Delsarte–Yudin bounds for 60 particles on the sphere S² with the double-Gaussian potential exp(−4r²) − 0.25 exp(−r²)

N = 60 classical particles lie on the unit sphere in ℝ³, and r is the chord between two. The energy E sums exp(−4r²) − 0.25 exp(−r²) over all 1770 pairs, and E₀ is its minimum. Particles may coincide.

Bounds are rounded outwards (lower ones down, upper ones up). Gaps and the slack on the trial come from the printed bounds, and shares of the slack are rounded so that they add up.

Write exp(−4r²) − 0.25 exp(−r²) as f(t), with t = x·y = 1 − r²/2. The zonal polynomials of S² are P₁ = t, P₂ = (3t² − 1)/2, P₃ = (5t³ − 3t)/2, P₄ = (35t⁴ − 30t² + 3)/8, P₅ = (63t⁵ − 70t³ + 15t)/8, … By the addition theorem, each structure factor S_k = 1 + (1/30) Σ_pairs P_k(t) is a sum of squares. For h = Σ c_k P_k,
E = 1800 c₀ − 30 h(1) + Σ_pairs (f − h) + 30 Σ_(k≥1) c_k S_k,
so E₀ ≥ 1800 c₀ − 30 h(1) if h ≤ f and c₁, c₂, … ≥ 0. Numerically f = 0.00114 + 0.0652 P₁ + 0.150 P₂ + 0.177 P₃ + 0.148 P₄ + 0.0999 P₅ + 0.0577 P₆ + 0.0293 P₇ + 0.0133 P₈ + … No coefficient with 1 ≤ k ≤ 20 is below −10⁻⁵.

Linear programs find h, and interval arithmetic proves h ≤ f. The dual optimum (uncertified) gives a particle w partners at each contact point t, and its first negative S_k shows the least degree worth trying next.
degree | t (w) with w ≥ 0.01 | f(t) | lower bound | next S_k ≤ −0.002 (k ≤ 30) | seconds
1 | 0.538 (59) | −0.074 | −132 | S₂ = −2.9 | 0.06
2 | 0.567 (59) | −0.074 | −131 | S₃ = −22 | 0.08
3 | −0.466 (23.6), 0.626 (35.4) | −0.013, −0.068 | −81.8 | S₄ = −19 | 0.08
4 | −1 (6.5), −0.303 (30.2), 0.659 (22.3) | −0.005, −0.018, −0.061 | −58.4 | S₅ = −22 | 0.05
5 | −0.779 (16.3), −0.02 (26.1), 0.741 (16.5) | −0.007, −0.032, −0.023 | −40.3 | S₆ = −17 | 0.09
7 | −0.865 (10.2), −0.356 (19.1), 0.308 (19.1), 0.822 (10.6) | −0.006, −0.017, −0.059, 0.066 | −24.22 | S₈ = −14 | 0.06
9 | −0.909 (6.9), −0.553 (13.9), −0.032 (16.5), 0.492 (14.1), 0.86 (7.6) | −0.005, −0.011, −0.031, −0.073, 0.137 | −20.861 | S₁₀ = −11 | 0.07
12 | −1 (1.1), …, −0.184 (12.6), 0.237 (12.3), 0.612 (9.9), 0.88 (6) | −0.005, …, −0.023, −0.052, −0.07, 0.186 | −20.43750 | S₁₃ = −3.4 | 0.09
30 | −0.993 (1.1), …, 0.267 (8.7), 0.555 (5.2), 0.66 (5.2), 0.881 (5.8) | −0.005, …, −0.055, −0.074, −0.061, 0.189 | −20.43388 | – | 0.2

The best of 300 descents has, numerically, the point group T, 5 kinds of site (12 + 12 + 12 + 12 + 12) and the Delaunay coordinations 5 (×12), 6 (×48), with t from −0.998 to 0.900. Its S_k start 0, 0, 1.6×10⁻⁶, 2×10⁻⁸, 0, 4.7×10⁻⁵, 3.6×10⁻⁶, 0.00013. Its verified energy gives −20.43388 ≤ E₀ ≤ −20.42786. Random positions average 2.03, so the correlation energy (the amount that the upper bound saves) is 22.46. Relative to the correlation energy, the gap is 497% at degree 1, 492% at 2, 273% at 3, 169% at 4, 88% at 5, 17% at 7, 1.9% at 9, 0.043% at 12 and 0.027% at 30.

A short certificate is exactly
h = 0.000477 + 0.06381 P₁ + 0.14834 P₂ + 0.17432 P₃ + 0.14497 P₄ + 0.0971 P₅ + 0.0547 P₆ + 0.02666 P₇ + 0.01063 P₈ + 0.00338 P₉,
with h ≤ f proved on 22 subintervals. It has h(1) = 0.724387 against f(1) = 0.75, so E₀ ≥ −20.874. Its slack on the trial is 0.446. From unrounded values, the S_k supply 0.1% of that. The table shares out the rest, assigning the trial's pairs to the nearest local minimum of f − h.
t | P₁, P₂, P₃, P₄, P₅, P₆, P₇, P₈, P₉ | f | h | pairs | share of slack
−0.909 | −0.909, 0.739, −0.514, 0.263, −0.02, −0.187, 0.332, −0.403, 0.396 | −0.005493 | −0.005501 | 216 | 13.6%
−0.554 | −0.554, −0.04, 0.406, −0.364, 0.038, 0.265, −0.305, 0.085, 0.182 | −0.011169 | −0.011175 | 402 | 11.7%
−0.031 | −0.031, −0.499, 0.046, 0.371, −0.058, −0.306, 0.067, 0.264, −0.075 | −0.031538 | −0.031546 | 492 | 21.7%
0.492 | 0.492, −0.137, −0.44, −0.276, 0.107, 0.327, 0.207, −0.095, −0.273 | −0.073330 | −0.073339 | 444 | 31.8%
0.86 | 0.86, 0.609, 0.3, −0.005, −0.248, −0.387, −0.405, −0.315, −0.151 | 0.137334 | 0.137334 | 216 | 21.1%

The same h gives E₀ ≥ 0.0002385N² − 0.3621935N for every N.
N | lower | upper
58 | −20.205 | −19.807
59 | −20.540 | −20.117
60 | −20.874 | −20.42786
61 | −21.207 | −20.731
62 | −21.540 | −21.040